Classical Heisenberg spins on the compressed body-centred tetragonal lattice, with J₁, J₂ and J₄

The infinite compressed body-centred tetragonal lattice consists of the integer points (x, y, z) with all three coordinates even or all odd, with metric R² = 2x² + 2y² + z². Each site has a classical unit vector S in three dimensions, and H = Σ J Sᵢ·Sⱼ, counting each pair once, with couplings labelled by symmetry class.

class | R² | example | pairs per site
1 | 4 | (0,0,0) to (0,0,2) | 1
2 | 5 | (0,0,0) to (1,1,1) | 4
4 | 12 | (0,0,0) to (2,0,2) | 4

Bound the ground-state energy per site, E₀, for (J₁, J₂, J₄) = (5, 3, 3), (−4, −3, 1), (20, 3, −6) and (6, −5, −4).

Decimal bounds are rounded outwards (lower ones down, upper ones up). The field that saturates the spins is rounded up, and gaps come from the printed bounds.

The Luttinger–Tisza method relaxes |S| = 1 on every site to ⟨|S|²⟩ = 1 on average. The energy is then a quadratic form in Fourier modes, so E₀ ≥ min λ(k), where λ is Λ = ½ Σ J e^(ik·r), summed over the separations r. Here k·r = ux + vy + wz.
Λ = J₁ cos 2w + 4J₂ cos u cos v cos w + 2J₄(cos 2u cos 2w + cos 2v cos 2w)

Symmetric points of the zone give:
k₁ = (0°, 0°, 0°): J₁ + 4J₂ + 4J₄
k₂ = (180°, 0°, 0°): J₁ − 4J₂ + 4J₄
k₃ = (90°, 90°, 0°): J₁ − 4J₄
k₄ = (90°, 0°, 90°): −J₁
k₅ = (90°, 90°, 90°): 4J₄ − J₁

For (5, 3, 3), in terms of each class's mean C = ⟨Sᵢ·Sⱼ⟩, the energy per site is E = 5C₁ + 12C₂ + 12C₄ ≥ −29. A squared sum of the spins a, b, c, … of a cluster is never negative, and averaging it over the cluster's symmetry images constrains these means. Brackets give the classes of its pairs. Elaborate squares can do better than simple ones, but are listed only where they match the best bound from λ.
On the triangle a (0,0,0), b (1,1,1), c (0,0,2) [ac in class 1; ab, bc in 2], L₁ = ⟨|a + b + c|²⟩ = 3 + 2C₁ + 4C₂ ≥ 0.
On the triangle a (0,0,0), b (1,1,1), c (2,0,2) [ab, bc in 2; ac in 4], L₂ = ⟨|a + b + c|²⟩ = 3 + 4C₂ + 2C₄ ≥ 0. So E + 20 = (5/2)L₁ + (1/2)L₂ + 11(1 + C₄) ≥ 0.
In floating point, λ = 29, 5, −7, −5, 7 at the symmetric points. A numerical search suggests the line k = (0, 0, q). Along it, with t = cos q, λ = 34t² + 12t − 17, which is least at t = −3/17, where it is −307/17. The least found is −18.0588, at k = (0°, 0°, 100.2°). A grid of N steps along each reciprocal period misses at most B(2π/N)²/8, where B sums bounds on Λ's second derivatives in those phases. With B = 65, the grids N = 8, 64, 8192 (refined only where needed, in interval arithmetic) have the least λ = −17, −18.0470, −18.0588, and so prove E₀ ≥ −22.1, −18.126, −18.0589.
Coplanar spins at azimuth k·r on the site at r, with k = (0°, 0°, 100.2°), all at polar angle 90° (as whenever none is given), have C = (−0.937282, −0.177085, −0.937282) and E ≤ −18.0588. So −18.0589 ≤ E₀ ≤ −18.0588. Relative to the size of the upper bound, the gaps were 61% (bonds), 11% (squares) and 0.00055% (Luttinger–Tisza, all from the grid and rounding). The lower bound used only ⟨|S|²⟩ = 1, so it holds for every mode. The uniform mode has eigenvalue 29, so at magnetization M, E ≥ −18.0589 + 47.0589M², and a field h ≥ 94.12, which adds −hM, saturates the spins.

For (−4, −3, 1), E = −4C₁ − 12C₂ + 4C₄ ≥ −20.
On a (0,0,0), b (2,0,0), c (1,−1,1), d (1,1,1), e (0,0,2) [ae in 1; ac, ad, bc, bd, ce, de in 2; ab, cd in a further class 3, with R² = 8; be in 4], ⟨|a − b + c + d − 2e|²⟩ = 8 − 4C₁ − 8C₂ + 4C₄, so L₃ = 2 − C₁ − 2C₂ + C₄ ≥ 0. So E + 12 = 4L₃ + 4(1 − C₂) ≥ 0.
Here λ = −12, 12, −8, 4, 8 at the symmetric points. The least found is −12, at k₁.
Collinear spins with k = (0°, 0°, 0°) have C = (1, 1, 1) and E = −12. So E₀ = −12. The gaps were 67% (bonds) and 0 (squares).

For (20, 3, −6), E = 20C₁ + 12C₂ − 24C₄ ≥ −56.
On the sites of L₃, ⟨|a − b + c + d + 2e|²⟩ = 8 + 4C₁ + 8C₂ − 4C₄, so L₄ = 2 + C₁ + 2C₂ − C₄ ≥ 0. So E + 44 = 6L₄ + 14(1 + C₁) + 18(1 − C₄) ≥ 0.
Here λ = 8, −16, 44, −20, −44 at the symmetric points. The least found is −44, at k₅.
Coplanar spins with k = (90°, 90°, 90°) have C = (−1, 0, 1) and E = −44. So E₀ = −44. The gaps were 27% (bonds) and 0 (squares).

For (6, −5, −4), E = 6C₁ − 20C₂ − 16C₄ ≥ −42.
On the sites of L₃, ⟨|a − b − c − d + 2e|²⟩ = 8 + 4C₁ − 8C₂ − 4C₄, so L₅ = 2 + C₁ − 2C₂ − C₄ ≥ 0. So E + 30 = 6L₅ + 8(1 − C₂) + 10(1 − C₄) ≥ 0.
Here λ = −30, 10, 22, −6, −22 at the symmetric points. The least found is −30, at k₁.
Collinear spins with k = (0°, 0°, 0°) have C = (1, 1, 1) and E = −30. So E₀ = −30. The gaps were 40% (bonds) and 0 (squares).